Sharing out the kinetic energy in H₈⁷⁺ as a piece of the simple cubic lattice

Nuclei 1–8, each of charge 1, are fixed at (0,0,0), (0,1,0), (0,1,1), (1,0,0), (1,0,1), (1,1,1), (1,2,1) and (2,1,1). An electron in ℝ³, at distances r₁, …, r₈ from them, has H = −½Δ − 1/r₁ − … − 1/r₈ in atomic units. How well do fragments of fewer than 8 nuclei bound its ground energy E from below?

Bounds are rounded outwards (lower ones down, upper ones up). Gaps, and the percentages of them closed, come from the printed bounds.

The point group Cs makes the sites within {2,4}, {3,5} and {7,8} equivalent. The distances are
site | to 1 | to 2 | to 3 | to 4 | to 5 | to 6 | to 7 | to 8
1 | 0 | 1 | 1.41 | 1 | 1.41 | 1.73 | 2.45 | 2.45
2 | 1 | 0 | 1 | 1.41 | 1.73 | 1.41 | 1.73 | 2.24
3 | 1.41 | 1 | 0 | 1.73 | 1.41 | 1 | 1.41 | 2
6 | 1.73 | 1.41 | 1 | 1.41 | 1 | 0 | 1 | 1
7 | 2.45 | 1.73 | 1.41 | 2.24 | 2 | 1 | 0 | 1.41

If H is an average of Hamiltonians with charges on fewer sites, E is at least the average of their ground energies, since H's ground state is a trial state for each of these fragments. If each fragment's weight is shared among its images under Cs, it's enough to match the total charges 1 on {1}, 2 on {2,4}, 2 on {3,5}, 1 on {6} and 2 on {7,8}. Single atoms do best with charge 8 each and the weights 1/8, 1/4, 1/4, 1/8 and 1/4, which gives E ≥ −32. For more sites, a search with linear programs picks weights, and charges in steps of 0.5. Beyond pairs it skips some sets of sites, favouring the most spread out. Pairs are certified in spheroidal coordinates, larger fragments by Birman–Schwinger.

With nearest-neighbour pairs:
−½Δ − 5/r₁ − 3/r₂ (sites 1 apart) ≥ −15.55, weight 1/5
−½Δ − 3.5/r₂ − 5/r₃ (sites 1 apart) ≥ −16.08, weight 2/5
−½Δ − 2.5/r₆ − 5/r₇ (sites 1 apart) ≥ −15.04, weight 2/5
The charges add up: (1/5)(5) = 1 on {1}; (1/5)(3) + (2/5)(3.5) = 2 on {2,4}; (2/5)(5) = 2 on {3,5}; (2/5)(2.5) = 1 on {6}; (2/5)(5) = 2 on {7,8}. So E ≥ −(1/5)(15.55) − (2/5)(16.08) − (2/5)(15.04) ≥ −15.56.

With all pairs:
−½Δ − 4/r₁ − 4/r₆ (sites 1.73 apart) ≥ −10.41, weight 1/4
−½Δ − 4/r₂ − 4/r₅ (sites 1.73 apart) ≥ −10.41, weight 1/4
−½Δ − 4/r₂ − 4/r₈ (sites 2.24 apart) ≥ −9.81, weight 1/4
−½Δ − 4/r₃ − 4/r₈ (sites 2 apart) ≥ −10.05, weight 1/4
The charges add up: (1/4)(4) = 1 on {1}; (1/4)(4) + (1/4)(4) = 2 on {2,4}; (1/4)(4) + (1/4)(4) = 2 on {3,5}; (1/4)(4) = 1 on {6}; (1/4)(4) + (1/4)(4) = 2 on {7,8}. So E ≥ −(1/4)(10.41) − (1/4)(10.41) − (1/4)(9.81) − (1/4)(10.05) ≥ −10.17.

With triples:
−½Δ − 3/r₁ − 3/r₃ − 3/r₅ (sites 1.41, 1.41, 1.41 apart) ≥ −9.52, weight 17/249
−½Δ − 3/r₁ − 2.5/r₆ − 2/r₇ (sites 1.73, 2.45, 1 apart) ≥ −7.11, weight 22/83
−½Δ − 3/r₂ − 3/r₄ − 3/r₆ (sites 1.41, 1.41, 1.41 apart) ≥ −9.52, weight 28/249
−½Δ − 2.5/r₂ − 2.5/r₅ − 2.5/r₇ (sites 1.73, 1.73, 2 apart) ≥ −6.37, weight 32/83
−½Δ − 3/r₂ − 3/r₅ − 3/r₇ ≥ −8.24, weight 10/83
−½Δ − 2.5/r₃ − 3/r₅ − 3/r₇ (sites 1.41, 1.41, 2 apart) ≥ −8.22, weight 4/83
The charges add up: (17/249)(3) + (22/83)(3) = 1 on {1}; (28/249)(6) + (32/83)(2.5) + (10/83)(3) = 2 on {2,4}; (17/249)(6) + (32/83)(2.5) + (10/83)(3) + (4/83)(5.5) = 2 on {3,5}; (22/83)(2.5) + (28/249)(3) = 1 on {6}; (22/83)(2) + (32/83)(2.5) + (10/83)(3) + (4/83)(3) = 2 on {7,8}. So E ≥ −(17/249)(9.52) − (22/83)(7.11) − (28/249)(9.52) − (32/83)(6.37) − (10/83)(8.24) − (4/83)(8.22) ≥ −7.45.

With quadruples:
−½Δ − 2/r₁ − 2/r₃ − 2/r₅ − 2.5/r₇ (sites 1.41, 1.41, 2.45, 1.41, 1.41, 2 apart) ≥ −7.11, weight 1/2
−½Δ − 2/r₂ − 2/r₄ − 2/r₆ − 1.5/r₇ (sites 1.41, 1.41, 1.73, 1.41, 2.24, 1 apart) ≥ −6.66, weight 1/2
The charges add up: (1/2)(2) = 1 on {1}; (1/2)(4) = 2 on {2,4}; (1/2)(4) = 2 on {3,5}; (1/2)(2) = 1 on {6}; (1/2)(2.5) + (1/2)(1.5) = 2 on {7,8}. So E ≥ −(1/2)(7.11) − (1/2)(6.66) ≥ −6.89.

All 8 nuclei together, with 9 Sturmian shells each, give −6.3236 ≤ E ≤ −6.3147 in 2.0 s. Gaps are measured from −6.3147.
fragments | site sets tried | lower | gap/(−E) | previous gap closed | added time
atoms | 5 | −32 | 407% | – | –
nearest-neighbour pairs | 4 | −15.56 | 146% | 64% | 0.4 s
all pairs | 16 | −10.17 | 61% | 58% | 0.6 s
triples | 15 | −7.45 | 18% | 71% | 28 s
quadruples | 12 | −6.89 | 9.1% | 49% | 21 s

By weight, the chosen pairs are 1.93 apart, against 1.53 over all 28 pairs. Searching again without one pair and its equivalents takes −10.17 to −10.30 for {1,6}, −10.30 for {2,8}, −10.28 for {2,5} and −10.28 for {3,8}. The pair bound lets each fragment choose its own state, with these uncertified moments:
state | ⟨−½Δ⟩ | ⟨1/r⟩ at 1 | ⟨1/r⟩ at 2,4 | ⟨1/r⟩ at 3,5 | ⟨1/r⟩ at 6 | ⟨1/r⟩ at 7,8
{1,6}, charges 4, 4 | 7.59 | 2.25 | – | – | 2.25 | –
{2,5}, charges 4, 4 | 7.59 | – | 2.25 | 2.25 | – | –
{2,8}, charges 4, 4 | 7.89 | – | 2.21 | – | – | 2.21
{3,8}, charges 4, 4 | 7.79 | – | – | 2.23 | – | 2.23
all 8 | 1.4 | 0.844 | 0.943 | 1.07 | 1.34 | 0.745
On average they pay 7.72 of kinetic energy for 17.9 of attraction, where the real state pays 1.4 for 7.7.

The nuclei repel by at least 19.96, so the −15.56 from nearest-neighbour pairs, unlike the atoms' bound, puts this geometry above −0.5, the energy of hydrogen and 7 distant bare nuclei.